Lower bounds from smaller clusters, for a biexciton with hole masses 3 and 1 and electron masses 1.5 and 1

Four point charges move in continuous three-dimensional space, with H = Σ pᵢ²/2mᵢ + Σᵢ<ⱼ qᵢqⱼ/rᵢⱼ and ħ = 1. Particles 1 to 4 have charges +1, −1, +1, −1 and masses 3, 1.5, 1, 1. E is the bottom of the spectrum, at zero total momentum. Labels such as 12 name groups of particles. Bound E by splitting H.

Bounds are rounded outwards (lower ones down, upper ones up), with the hydrogen molecules' inverse masses and each ν in the sums over pairs rounded down. Gaps, and percentages of them, come from the printed numbers.

If H is split into pieces, E is at least the sum of their ground energies. An attraction −g/r with kinetic energy νk²/2, where the momentum k is conjugate to the separation, has the ground energy −g²/(2ν). An isolated pair has ν = 1/mᵢ + 1/mⱼ:
attracting pairs | g | ν | energy alone
12 | 1 | 1 | −0.5
14 | 1 | 4/3 | −0.375
23 | 1 | 5/3 | −0.3
34 | 1 | 2 | −0.25

Drop the repulsions (13, 24) and divide each particle's kinetic energy equally among its attractions. Rounded down, the pairs get ν₁₂ = 0.5; ν₁₄ = 2/3; ν₂₃ = 5/6; ν₃₄ = 1, so E ≥ −½[1/0.5 + 1/(2/3) + 1/(5/6) + 1/1] = −2.8500. Better, particle 1 gives 0.65 to 12 and 0.35 to 14; 2 gives 0.8 to 12 and 0.2 to 23; 3 gives 0.62 to 23 and 0.38 to 34; 4 gives 0.63 to 14 and 0.37 to 34. Then ν₁₂ = ν₃₄ = 0.75; ν₁₄ = 0.7466; ν₂₃ = 0.7533, and E ≥ −½[2 × 1/0.75 + 1/0.7466 + 1/0.7533] ≥ −2.6668.

At zero total momentum p₁ can be eliminated, and any combination Σcₙpₙ with cⱼ − cᵢ = 1 (and c₁ = 0) is conjugate to the separation of i and j. A semidefinite program picks
k₁₂ = p₂ + 0.49p₃ + 0.279p₄, ν₁₂ = 0.852
k₁₄ = 0.195p₂ + 0.385p₃ + p₄, ν₁₄ = 1.018
k₂₃ = −0.29p₂ + 0.71p₃ + 0.154p₄, ν₂₃ = 1.131
k₃₄ = −0.102p₂ − 0.576p₃ + 0.424p₄, ν₃₄ = 1.226
To three decimals, Σνk² is 0.999p₂² + 1.332p₃² + 1.332p₄² + 0.666p₂·p₃ + 0.665p₂·p₄ + 0.665p₃·p₄, and twice the kinetic energy is p₂² + 1.333p₃² + 1.333p₄² + 0.667p₂·p₃ + 0.667p₂·p₄ + 0.667p₃·p₄. Unrounded, the latter minus the former is positive semidefinite. So E ≥ −½[1/0.852 + 1/1.018 + 1/1.131 + 1/1.226] ≥ −1.9280.

A triple can also keep part of a repulsion. Each takes a positive part of the kinetic form, which fixes its three ν (rounded here, with their shares of the isolated values; the rest of each is spent in triples that lack that pair). Its energy is at least inf (hφ)/φ for its Hamiltonian h and any φ > 0 (Barta). Here log φ is a polynomial of 255 terms in compactified distances, and Bernstein expansions verify the infimum. With optimized shares:
124: potential −0.54/r₁₂ − 0.65/r₁₄ + 0.65/r₂₄, with ν₁₂ = 0.5038 (50%), ν₁₄ = 0.7130 (53%), ν₂₄ = 0.3064 (18%). Its pair 14 alone would have −0.2963, and the triple is above −0.29905.
123: potential −0.46/r₁₂ − 0.66/r₂₃ + 0.6/r₁₃, with ν₁₂ = 0.4867 (49%), ν₂₃ = 0.8973 (54%), ν₁₃ = 0.1590 (12%). Its pair 23 alone would have −0.2427, and the triple is above −0.24426.
234: potential −0.34/r₂₃ − 0.46/r₃₄ + 0.35/r₂₄, with ν₂₃ = 0.6431 (39%), ν₃₄ = 0.8688 (43%), ν₂₄ = 0.0543 (3.3%). Its pair 34 alone would have −0.1218, and the triple is above −0.13330.
134: potential −0.35/r₁₄ − 0.54/r₃₄ + 0.4/r₁₃, with ν₁₄ = 0.5633 (42%), ν₃₄ = 0.9701 (49%), ν₁₃ = 0.1021 (7.7%). Its pair 34 alone would have −0.1503, and the triple is above −0.15785.
So E ≥ −0.29905 − 0.24426 − 0.13330 − 0.15785 ≥ −0.8345.

Alternatively, keep all six forces. At each distance R of its nuclei, a hydrogen molecule's electrons lie above the clamped curve W(R), which includes 1/R and is bounded below separately. Let −ε(s) be the resulting lower bound on the nuclear motion sk²/2 + W, so that ε(0) = 1.1746. Let 2 and 4 play the molecule's electrons, with an inverse mass of at least a = 0.6666, and keep only the relative motion of 1 and 3, whose inverse masses, rounded down, add up to ν = 1.3333. Scaling gives s = ν/a ≥ 2, and E ≥ −ε/a = −1.0118/0.6666 ≥ −1.5179. Better, give a share θ of the whole potential to this molecule, with a = 0.6666, and the rest to a second, of opposite charges, in which 1 and 3 play the electrons, with inverse mass b = 0.3333. What is left lets the nuclei vibrate with s = (1.3333 − 2b)/a ≥ 1 and (1.6666 − 2a)/b ≥ 1. So E ≥ −1.0118θ²/a − 1.0118(1 − θ)²/b, whose maximum, near θ = 0.667, is at least −1.0120. The value ε = 1.0118 isn't set by the well, but is all that is proved about W beyond R = 170.

From above, 200 correlated Gaussians give E ≤ −0.7521, in ball arithmetic. Relative to that energy:
pieces | E ≥ | gap | seconds
pairs, equal shares | −2.8500 | 279% | –
pairs, tuned shares | −2.6668 | 255% | –
pairs, mixed momenta | −1.9280 | 156% | 0.04
triples | −0.8345 | 11% | 110
one hydrogen molecule | −1.5179 | 102% | –
two hydrogen molecules | −1.0120 | 35% | –
Thus −0.8345 ≤ E ≤ −0.7521, from the row for triples. Triples close 93% of the gap that pairs leave.

The rest is uncertified. The triples' own trial energies add up to −0.8291, so up to about 6.6% of their gap comes from bounding them, and the rest from the splitting. With the repulsions dropped, the best triples would give about −1.87. In the Gaussian state the repulsion is 0.211 (13) and 0.213 (24), or 36% of the pairs' gap of 1.1759. Each triple's mean in that state exceeds its bound. The last column is the loss, relative to |E|, of the best splitting without that triple and its copies.
triple | mean | excess, over all copies | loss without it
124 | −0.27731 | 0.02174 | 26%
123 | −0.22066 | 0.02360 | 24%
234 | −0.11509 | 0.01821 | 13%
134 | −0.13909 | 0.01876 | 16%

The relaxations' optimal ⟨1/r⟩, beside the Gaussian state's:
pairs | coupling | pairs' optimum | triples' optimum | Gaussians
12 | −1 | 1.17 | 0.77 | 0.935
13 | +1 | dropped | 0.28 | 0.211
14 | −1 | 0.982 | 0.53 | 0.269
23 | −1 | 0.884 | 0.46 | 0.243
24 | +1 | dropped | 0.27 | 0.213
34 | −1 | 0.816 | 0.45 | 0.481